The one-dimensional soft-Coulomb model of H₄⁺

Three electrons on a continuous line repel by w(r) = 1/√(r² + 1), in atomic units. Fixed nuclei of charges 1, 1, 1 and 1 at x = −3.75, −1.25, 1.25 and 3.75 attract each with v(x) = −1/√((x + 3.75)² + 1) − 1/√((x + 1.25)² + 1) − 1/√((x − 1.25)² + 1) − 1/√((x − 3.75)² + 1). E is the lowest doublet. Nuclear repulsion is not included.

Bounds, including those on v, orbital energies and Onsager's cost, are rounded outwards (lower ones down, upper ones up). Gaps and the percentage recovered come from the printed numbers.

Cutting the line at ±11 with Neumann conditions can only lower E, and v ≥ −0.388 outside. With one, two or three electrons out there, their repulsion dropped and the rest bounded as below, the energy is at least −3.090 − 0.388 = −3.478, −1.768 − 2 × 0.388 = −2.544 or −3 × 0.388 = −1.164. So a lower bound for |x| < 11 holds on the whole line, up to −3.478.

At the nuclei, v(1.25) = −1/√26 − 1/√7.25 − 1 − 1/√7.25 = −1.939 and v(3.75) = −1/√57.25 − 1/√26 − 1/√7.25 − 1 = −1.700. Inside the cuts, orbitals 1 to 5 have energies of at least −1.768, −1.573, −1.349, −1.131, −0.824. Dropping w gives E ≥ −2 × 1.768 − 1.573 = −5.109.

Onsager: w is positive definite, so the three electrons with countercharges 0.6, 0.8, 0.8 and 0.6 at −3.75, −1.25, 1.25 and 3.75 have energy ≥ 0, self-terms included. In place of their repulsion, v becomes −0.4/√((x + 3.75)² + 1) − 0.2/√((x + 1.25)² + 1) − 0.2/√((x − 1.25)² + 1) − 0.4/√((x − 3.75)² + 1), at a cost of ½(3 + 0.6² + 0.8² + 0.8² + 0.6²)w(0) + 1.6w(2.5) + 0.96w(5) + 0.36w(7.5) ≤ 3.331. The new levels inside the cuts give E ≥ −2 × 0.468 − 0.399 − 3.331 = −4.666, recovering 39% of w's effect (about 1.14).

A preliminary trial state gives E ≤ −3.96. Bazley's inequality w ≥ P[P(w + c)⁻¹P]⁻¹P − c holds for any projection P and shift c > 0. If P keeps the orbital products with energy under the cutoff −3.96 + 3c, all others stay at or above −3.96, and a finite matrix gives the bound. Projected singly, the pairs in the orbitals (1,1,2), even or odd under exchange, would trade means for harmonic means:
pair | number | ⟨w⟩ | 1/⟨1/(w + 0.1)⟩ − 0.1
(1,1) even | 1 | 0.579 | 0.481
(1,2) odd | 1.5 | 0.460 − 0.143 ≈ 0.317 | 0.281
(1,2) even | 0.5 | 0.460 + 0.143 ≈ 0.603 | 0.507
First order is about −5.109 + 0.579 + 1.5 × 0.317 + 0.5 × 0.603 ≈ −3.753. The cutoff −3.66 keeps 45 doublets and gives −3.970. The best trial state's main configurations in the first eight orbitals have these uncertified weights.
orbitals | energy | in that matrix's lowest state | in the best trial state
(1,1,2) | −2 × 1.768 − 1.573 = −5.109 | 0.6367 | 0.6253
(1,2,3) | −1.768 − 1.573 − 1.349 = −4.690 | 0.2178 | 0.2209
(1,1,4) | −2 × 1.768 − 1.131 = −4.667 | 0.0958 | 0.0976
(1,3,4) | −1.768 − 1.349 − 1.131 = −4.248 | 0.0231 | 0.0244
(2,3,3) | −1.573 − 2 × 1.349 = −4.271 | 0.0096 | 0.0104
(1,2,5) | −1.768 − 1.573 − 0.824 = −4.165 | 0.0057 | 0.0062
(2,2,4) | −2 × 1.573 − 1.131 = −4.277 | 0.0040 | 0.0042
all others | – | 0.0073 | 0.0110

Rayleigh–Ritz with walls at ±11 gives upper bounds, and gaps are relative to w's effect, 1.14.
c | cutoff | Neumann states | lower | upper | gap | time
0.1 | −3.66 | 45 | −3.9698 | −3.9644 | 0.47% | 0.13 s
0.3 | −3.06 | 113 | −3.9678 | −3.9656 | 0.19% | 0.15 s
0.7 | −1.86 | 391 | −3.96667 | −3.96614 | 0.046% | 0.31 s
1.5 | 0.54 | 1451 | −3.966357 | −3.966279 | 0.0068% | 3.0 s
With fewer states, Neumann cuts at ±5 give −4.086 inside but only −4.285 outside, and walls there give −3.842. Neumann cuts at ±7 give −3.971 inside and −3.769 outside, and walls there give −3.962. Altogether −3.966357 ≤ E ≤ −3.966279.

Moving the four nuclei gives:
spacings | nuclear repulsion | that plus E
1.5, 1.5, 1.5 | 3w(1.5) + 2w(3) + w(4.5) = 2.5135 | [−2.33547, −2.33471]
2, 2, 2 | 3w(2) + 2w(4) + w(6) = 1.9911 | [−2.36514, −2.36470]
2.5, 2.5, 2.5 | 3w(2.5) + 2w(5) + w(7.5) = 1.63856802 | [−2.327789, −2.327710]
3, 3, 3 | 3w(3) + 2w(6) + w(9) = 1.3879 | [−2.27088, −2.27059]
4, 4, 4 | 3w(4) + 2w(8) + w(12) = 1.0587 | [−2.16251, −2.16235]
So along this path the total has a local minimum between (1.5, 1.5, 1.5) and (2.5, 2.5, 2.5).